Cutting a complete bipartite graph of 3 and 4 sites into fragments: lower bounds in the attractive Hubbard model

The seven sites have one orbital each, and the 12 bonds are 3–4, 1–4, 1–5, 1–6, 1–7, 2–4, 2–5, 2–6, 2–7, 3–5, 3–6 and 3–7. The Hamiltonian is H = −t Σ hᵢⱼ + U Σ nᵢ↑nᵢ↓, where hᵢⱼ = Σσ (c†ᵢσ cⱼσ + h.c.) hops along a bond. Here t = 1 and U = −6, so energies are in units of t.

We bound E₀, the lowest energy of this finite lattice model with five electrons, using interacting pieces of at most six sites.

Bounds are rounded outwards (lower ones down, upper ones up, after a tiny safety margin that can shift even round values). Gaps and percentages come from the printed numbers.

From above, the best determinant found gives −16.012 and a Lanczos vector of spin 1/2 over 735 determinants gives E₀ ≤ −16.459, with a hopping energy of −5.66. For a lower bound, put xᵢ = nᵢ − 1 and qᵢ = xᵢ²/2. Since Σxᵢ = −2, the on-site terms equal −6Σqᵢ + 6, and any multiple μ(Σxᵢ + 2) can be subtracted. If H is cut into pieces, E₀ is at least the sum of their lowest eigenvalues, each taken over all electron numbers N and spins S (Anderson's bound).

Start with the bonds. Each term is shared equally among those of the 12 pieces that contain it. Here μ = −2.4, which leaves a constant of 10.8. Like pieces share a row.

piece | how many | N, S | energy ≥
−h₁₄ − 1.5q₁ − 2q₄ + 0.6x₁ + 0.8x₄ | 12 | 0, 0 | −3.151

So E₀ ≥ 10.8 − 12×3.151 = −27.012.

The next table tunes the shares, then adds a free-electron piece that spans the whole graph (its minimum is −Σ|one-electron levels|), and then lets overlapping pieces trade terms Sᵢ·Sⱼ, xᵢxⱼ and longer hops that cancel in the sum. Each entry has its own tuned μ.

pieces | how many | sites in each | equal | tuned | free piece | trades | gap/hopping energy | seconds
bonds | 12 | 2 | −26.38 | −26.38 | −21.31 | −21.31 | 86% | 0.1
stars (a site and its neighbours) | 7 | 4–5 | −22.83 | −20.90 | −20.03 | −19.95 | 62% | 1.2
connected triples | 30 | 3 | −25.21 | −23.90 | −20.80 | −20.72 | 75% | 0.4
squares | 18 | 4 | −21.33 | −21.33 | −20.38 | −20.38 | 69% | 0.3
connected sets of four | 34 | 4 | −22.30 | −21.33 | −20.24 | −20.13 | 65% | 1.3
fused squares (joined in pairs where they share two or more sites) | 7 | 6 | −19.27 | −19.03 | −19.03 | −18.95 | 44% | 11

For the fused squares, the three steps remove 9%, 0% and 3% of the equal shares' gap.

Here is a whole certificate on the fused squares, with the shares from the column “tuned” rounded. Here μ = −0.09, which leaves a constant of 6.18. Copies are images under the symmetries of H. A piece's slack is its mean in the symmetry-averaged trial state less its bound.

piece | copies | N, S | energy ≥ | slack
−0.27(h₁₄ + h₁₅ + h₁₆ + h₂₄ + h₂₅ + h₂₆ + h₃₄ + h₃₅ + h₃₆) − 0.91(q₁ + q₂ + q₃) − 1.93(q₄ + q₅ + q₆) + 0.02(x₁ + x₂ + x₃) + 0.03(x₄ + x₅ + x₆) | 4 | 6, 0 | −5.126 | 0.551
−0.095(h₁₄ + h₁₅ + h₁₆ + h₁₇ + h₂₄ + h₂₅ + h₂₆ + h₂₇) − 1.18(q₁ + q₂) − 0.07(q₄ + q₅ + q₆ + q₇) + 0.005(x₁ + x₂) | 3 | 8, 0 | −1.577 | 0.131

So E₀ ≥ 6.18 − 4×5.126 − 3×1.577 = −19.055. The slacks of all copies add up to 2.597, which is this certificate's gap up to rounding, and 85% of that lies in the piece on {1, 2, 3, 4, 5, 6} and its images. The best entry in the table of all the cuts gives −18.95 ≤ E₀ ≤ −16.459.